Bounds from concavity in the Kondo lattice model on the two-leg ladder at n = 1

Spin-½ electrons move on an infinite one-dimensional lattice with sites A and B in each cell. Each site i also has a localized spin ½, labelled i′. Each cell's bonds, with the far end's cell offset in brackets, are of two types:
  α (legs): A–A(1), B–B(1), with t = 1
  β (rungs): A–B, with t = 0.7
Each site has three bonds.

  H = −Σ_bonds t T_ij + Σ_sites J_K S_i·S_i′,

with T_ij = Σ_σ (c†_iσ c_jσ + h.c.) and S_i the spin at i. Here J_K = 2. There is n = 1 electron per site, and e is the ground-state energy per site. What do energy bounds at other values of J_K prove about w = ⟨∂H/∂J_K⟩ per site, in any ground state at J_K = 2?

Bounds on e and w are rounded outwards (lower ones down, upper ones up). Gaps come from the printed numbers.

Here w = ⟨S_i·S_i′⟩, averaged over equivalent terms. The ground state at J_K = 2 is a trial state at any other J_K, so e(J_K) ≤ e(2) + (J_K − 2)w. A lower bound at a larger J_K therefore limits w from below, and one at a smaller J_K from above.

Lower bounds come from Anderson's argument. In a symmetry-averaged state equivalent terms have equal means, so one cell of H has the same mean as any cluster operator h with the same total coefficient for each type of term. That mean is at least the lowest level of h over all particle numbers. All sites are equivalent. The coefficients are optimized on the sites A0 B0 A1, and then on A0 B0 A1 B1 A2, there with T_ij and S_i·S_j allowed on further pairs, in 16 s a point. Sites are named by position, so B1 is site B of cell 1. Upper bounds are from matrix-product states of bond dimension up to 56. The gap between the two is given relative to the energy that the upper bound gains over uncorrelated sites, filled at random so as to minimize just the on-site terms.

At J_K = 2, with sites numbered from 1 as listed, the coefficients on three sites round to
  h = −2 T_13 − 0.7 T_12 + 3.63 S_1·S_1′ + 0.37 S_3·S_3′.
With 0, 1, 2, … electrons the lowest levels are about 0.00, −3.88, −4.798, −4.801, −4.798, −3.88, 0.00. The proved minimum gives e ≥ −4.8010/2 ≥ −2.401.

At J_K = 4, the coefficients on three sites round to
  h = −2 T_13 − 0.7 T_12 + 7.63 S_1·S_1′ + 0.37 S_3·S_3′.
The levels are about 0.00, −6.42, −6.836, −6.837, −6.836, −6.42, 0.00. The proved minimum gives e ≥ −6.8369/2 ≥ −3.419.

The table's other lower bounds, including all those on 5 sites, come from separate certificates that are not shown. Unless stated otherwise, what follows uses the better lower bound in each row.
J_K | lower bound, 3 sites | lower bound, 5 sites | upper bound | uncorrelated sites | gap
0 | −2.119 | −1.567 | – | – | –
0.5 | −2.132 | −1.584 | – | – | –
1 | −2.176 | −1.646 | −1.461 | −0.750 | 26%
1.5 | −2.263 | −1.777 | – | – | –
2 | −2.401 | −1.981 | −1.912 | −1.500 | 17%
3 | −2.836 | −2.549 | – | – | –
4 | −3.419 | −3.217 | −3.209 | −3.000 | 3.8%
6 | −4.764 | −4.641 | – | – | –
8 | −6.194 | −6.105 | – | – | –

The chords from J_K = 2 are:
  to 0: w ≤ (−1.912 + 1.567)/2 ≤ −0.172
  to 0.5: w ≤ (−1.912 + 1.584)/1.5 ≤ −0.218
  to 1: w ≤ (−1.912 + 1.646) ≤ −0.266
  to 1.5: w ≤ (−1.912 + 1.777)/0.5 ≤ −0.270
  to 3: w ≥ (−2.549 + 1.912) ≥ −0.637
  to 4: w ≥ (−3.217 + 1.912)/2 ≥ −0.653
  to 6: w ≥ (−4.641 + 1.912)/4 ≥ −0.683
  to 8: w ≥ (−6.105 + 1.912)/6 ≥ −0.699
So −0.637 ≤ w ≤ −0.270, from J_K = 3 and 1.5. The trial state has −0.563 (uncertified). With three sites the range is −0.713 to 0.104.

At J_K = 1 the best chords go to 2 and 0: w ≥ (−1.981 + 1.461) ≥ −0.520 and w ≤ (−1.461 + 1.567) ≤ 0.106, against −0.282 in the trial state.
At J_K = 4 the best chords go to 6 and 3: w ≥ (−4.641 + 3.209)/2 ≥ −0.716 and w ≤ (−3.209 + 2.549) ≤ −0.660, against −0.697 in the trial state.
Thus w falls by at least 0.14 from J_K = 1 to 4. Concavity also fills in the table: e(2.5) is at least the average of −1.981 and −2.549, so at least −2.265, and at most −1.912 + 0.5 × (−0.270) ≤ −2.047.